The Ising ferromagnet in a field on the honeycomb lattice with third neighbours, from its Lee–Yang zeros

The infinite honeycomb lattice with third neighbours has sites A and B in each cell (r₁,r₂). The bonds are A–B, A–B(−1,0), A–B(0,−1), A–B(−1,−1), A–B(−1,1), A–B(1,−1) and their translates, where a bare letter means cell 0. Relative to all spins up, each bond of unlike spins has weight u = e^(−2βJ) = 3/4, and each down spin z = e^(−2βh) = 1/3. Bound p = lim (ln Z)/N per site.

Bounds, including that on the zeros' angle, are rounded outwards (lower ones down, upper ones up). Gaps come from the printed numbers.

By Lee and Yang all zeros lie at z = e^(iθ), so p is the mean of g(x) = ½ ln(4/9 + (1/3)x) over x = 2 − 2cos θ in [0, 4], and g's derivatives alternate in sign. The cluster expansion p = Σ bₖzᵏ gives cₖ = ⟨cos kθ⟩ = −k bₖ, and then ⟨x⟩ = 2 − 2c₁, ⟨x²⟩ = 6 − 8c₁ + 2c₂, and so on.

A cell has two sites of coordination 6, six bonds, no triangles and nine four-rings. Expanding the density of down spins on Weitz's tree of self-avoiding walks gives:
b₁ = u⁶, so c₁ = −729/4096
b₂ = 3u¹⁰ − (7/2)u¹², so c₂ ≈ −0.1161
b₃ = 15u¹⁴ − 36u¹⁶ + (64/3)u¹⁸, so c₃ ≈ −0.08018
b₄ = (9/2)u¹⁶ + 77u¹⁸ − (639/2)u²⁰ + 399u²² − (645/4)u²⁴, so c₄ ≈ −0.06378
b₅ = 3u¹⁸ + 54u²⁰ + 339u²² − 2576u²⁴ + 5265u²⁶ − 4458u²⁸ + (6866/5)u³⁰, so c₅ ≈ −0.04823
b₆ = (1/2)u¹⁸ + 69u²² + (749/2)u²⁴ + 894u²⁶ − 18711u²⁸ + 58253u³⁰ − (157665/2)u³² + (101121/2)u³⁴ − (75649/6)u³⁶, so c₆ ≈ −0.03650
The next cₖ are about −0.0251, −0.0154.

For k = 0, 1, …, the moments mₖ = ⟨xᵏ⟩ begin 1, 4825/2048, then about 7.19153, 24.1060, 84.5847, 304.913. The means of (4 − x)xᵏ begin 3367/2048, then about 2.23229, 4.66018, 11.8391, 33.4260. These means, and the rules and series below, use the unrounded cₖ.

A Gauss, Radau or Lobatto rule replaces the spectrum by a few weighted nodes with the same moments up to order K, fixing none, one or both ends of x's range as nodes. The others are the roots of a polynomial that is orthogonal under the weight which vanishes at those ends. The rule integrates a Hermite interpolant of g, whose remainder has one sign, so rules with a node at 0 give lower bounds and the others upper bounds.
K = 1: Lobatto gives 0.4110 g(0) + 0.5890 g(4) ≈ −0.167 + 0.169, so p ≥ 0.002.
   Gauss gives g(2.356), so p ≤ 0.104.
K = 2: Radau gives 0.22819 g(0) + 0.77181 g(3.0525) ≈ −0.093 + 0.147, so p ≥ 0.054.
   Radau gives 0.6222 g(1.358) + 0.3778 g(4) ≈ −0.034 + 0.109, so p ≤ 0.075.
K = 3: Lobatto gives 0.1437 g(0) + 0.5591 g(2.088) + 0.2972 g(4) ≈ −0.0583 + 0.0367 + 0.0855, so p ≥ 0.0639.
   Gauss, from the roots of x² − 4.365024x + 3.092274, gives 0.432914 g(0.889808) + 0.56709 g(3.4752) ≈ −0.064870 + 0.133771, so p ≤ 0.0690.
K = 4: Radau, from the roots of x² − 5.10779x + 5.35957, gives 0.09653 g(0) + 0.429205 g(1.47556) + 0.4743 g(3.632) ≈ −0.03914 − 0.01413 + 0.11949, so p ≥ 0.0662.
   Radau, from the roots of x² − 3.3830x + 1.7589, gives 0.3226 g(0.6416) + 0.4455 g(2.741) + 0.2319 g(4) ≈ −0.0674 + 0.0682 + 0.0667, so p ≤ 0.0675.

Gaps are relative to the last row's midpoint, p ≈ 0.0670.
K | p ≥ | p ≤ | gap/p
5 | 0.06680 | 0.06715 | 0.52%
6 | 0.066957 | 0.067051 | 0.14%
7 | 0.066999 | 0.067026 | 0.040%
8 | 0.0670108 | 0.0670183 | 0.011%
These rules and 8 exact moments took 2 s. The cluster expansion begins with about 0.05933 + 0.006453 + 0.0009899 + 0.0001969 ≈ 0.06697. Over a range of z, K = 8 gives:
z | p ≥ | p ≤
1/10 | 0.018407 | 0.018408
1/4 | 0.048614 | 0.048616
1/3 | 0.067010 | 0.067019
1/2 | 0.10811 | 0.10836
3/4 | 0.1814 | 0.1877
9/10 | 0.224 | 0.250

The magnetization is M = ⟨(8/9)/(4/9 + (1/3)x)⟩. That function's derivatives have the opposite signs, so the K = 8 rules swap sides and give 0.84745 ≤ M ≤ 0.84759. The lowest node of the upper rule for p, x = 0.292, proves that zeros come within 0.548 radians of z = 1.